3-state Potts model on the two-sublattice honeycomb lattice, with J₁, J₂′ and J₃

The infinite two-sublattice honeycomb lattice consists of the integer points (x, y) with x − y ≡ 1 (type A) or 2 (type B) mod 3, with metric R² = x² + xy + y². Each site has one of 3 colours s, and H = Σ J δ(sᵢ, sⱼ), counting each pair once, with couplings labelled by symmetry class.

class | R² | example | pairs per site
1 | 1 | (1,0) to (0,1), A–B | 3/2
2′ | 3 | (2,0) to (0,1), B–B | 3/2
3 | 4 | (1,0) to (−1,0), A–B | 3/2

Bound the ground-state energy per site, E₀, for (J₁, J₂′, J₃) = (−3, 1, 1), (4, 1, −1) and (2, 1, −1).

With spatial averages P = ⟨δ(sᵢ, sⱼ)⟩, the energy per site is E = (3/2)J₁P₁ + (3/2)J₂′P₂′ + (3/2)J₃P₃. An inequality that holds in every state of a small cluster can be averaged over all the cluster's symmetry images. That makes it a linear constraint on these moments in any configuration, periodic or not. Below, a, b, c, … are the values on a cluster's sites, in order, and brackets give the classes of their pairs. Each step adds a constraint that the last optimum violates, and minimizes E again. The steps were picked from a wider search, with the final certificate known.

For (−3, 1, 1), E = −(9/2)P₁ + (3/2)P₂′ + (3/2)P₃. Term by term, E ≥ −9/2 at the moments (P₁, P₂′, P₃) = (1, 0, 0).
On the triangle a (1,0), b (2,0), c (0,1) [ab, ac in class 1; bc in 2′], weights −1, 1, 1 give ⟨Σ N²⟩ = 3 − 4P₁ + 2P₂′ ≥ 1, or L₁ = 1 − 2P₁ + P₂′ ≥ 0. Here N is the total weight of the sites of one colour, and 3 integers with a given sum have the least Σ N² when as equal as possible. It was −1 at the last optimum; now linear programming gives E ≥ −3 at (1, 1, 0).
On the right triangle a (−1,0), b (1,0), c (0,1) [bc in 1; ac in 2′; ab in 3], weights 1, 1, −1 give ⟨Σ N²⟩ = 3 − 2P₁ − 2P₂′ + 2P₃ ≥ 1, or L₂ = 1 − P₁ − P₂′ + P₃ ≥ 0. It was −1; now E ≥ −5/2 at (2/3, 1/3, 0).
The certificate is E + 5/2 = 2L₁ + (1/2)L₂ + P₃, in which no term is negative. From above, a search of periodic cells suggests colour 1 where x − y ≡ 1, 2 mod 6; otherwise colour 2 (4-site cell). Per cell 4 of 6, 2 of 6 and 0 of 6 pairs are alike, which matches the optimum, so E₀ = −5/2.
Relative to the ordering energy (a uniformly random configuration’s energy minus this one’s), −1/2 + 5/2 = 2, the gap went 100%, 25%, 0, and dropping one constraint reopens it to 100% (L₁) or 25% (L₂). For general couplings the multipliers are (J₂′ − J₁)/2 on L₁, (−J₁ − 2J₂′)/2 on L₂ and (J₁ + 2J₂′ + 3J₃)/2 on P₃. Varying J₂′ alone, the proof holds for 0 ≤ J₂′ ≤ 3/2. Below 0 the structure is beaten by colour 1 everywhere, with moments (1, 1, 1).

For (4, 1, −1), E = 6P₁ + (3/2)P₂′ − (3/2)P₃. With L₁ and L₂, E ≥ −3/2 at (0, 0, 1).
On the centred triangle a (1,−1), b (1,0), c (2,0), d (0,1) [ab, bc, bd in 1; ac, ad, cd in 2′], unit weights give ⟨Σ N²⟩ = 4 + 6P₁ + 6P₂′ ≥ 4+1+1, or L₃ = −1 + 3P₁ + 3P₂′ ≥ 0. It was −1; now E ≥ −1 at (0, 1/3, 1).
On the sites of L₂, weights −1, 1, 1 give ⟨Σ N²⟩ = 3 + 2P₁ − 2P₂′ − 2P₃ ≥ 1, or L₄ = 1 + P₁ − P₂′ − P₃ ≥ 0. It was −1/3; now E ≥ −1/2 at (0, 1/3, 2/3).
The certificate is E + 1/2 = L₃ + (3/2)L₄ + (3/2)P₁. Take colour 1 at (−1,0), (1,0), (3,1), (5,1), (1,2), (0,5); colour 2 at (0,−1), (5,0), (0,1), (2,1), (1,3), (1,5); otherwise colour 3, with periods (3,3), (−3,6) (18-site 3×3 cell). Per cell 0 of 27, 9 of 27 and 18 of 27 pairs are alike, which matches the optimum, so E₀ = −1/2.
Relative to the ordering energy, 2 + 1/2 = 5/2, the gap went 40%, 20%, 0, and dropping one constraint reopens it to 40% (L₃) or 20% (L₄). As P₃ = 2/3 − (1/3)L₃ − L₄ + 2P₁, any configuration within ε of E₀ has 2/3 − (2/3)ε ≤ P₃ ≤ 2/3 + (4/3)ε.

For (2, 1, −1), E = 3P₁ + (3/2)P₂′ − (3/2)P₃. With L₁ to L₄, E ≥ −3/4 at (1/6, 1/6, 1).
The certificate is E + 3/4 = (3/4)L₃ + (3/4)L₄ + (3/4)(1 − P₃). Take colour 1 at (1,0), (1,2); colour 2 at (3,1), (1,3); otherwise colour 3, with periods (2,2), (−2,4) (8-site 2×2 cell). Per cell 2 of 12, 2 of 12 and 12 of 12 pairs are alike, which matches the optimum, so E₀ = −3/4.
Relative to the ordering energy, 1 + 3/4 = 7/4, dropping one constraint reopens the gap to 43% (L₃) or 14% (L₄). For general couplings the multipliers are (J₁ + J₂′)/4 on L₃, (3J₁ − 3J₂′)/4 on L₄ and (3J₂′ − 3J₁ − 6J₃)/4 on (1 − P₃). Varying J₂′ alone, the proof holds for 0 ≤ J₂′ ≤ 2. Below 0 the structure is beaten by colour 1 at (−1,0), (1,0), (3,1), (5,1), (1,2), (0,5); colour 2 at (0,−1), (5,0), (0,1), (2,1), (1,3), (1,5); otherwise colour 3, with periods (3,3), (−3,6) (18-site 3×3 cell), with moments (0, 1/3, 2/3).

The searches whose results were kept took under 0.01 s, with candidate clusters and inequalities already listed.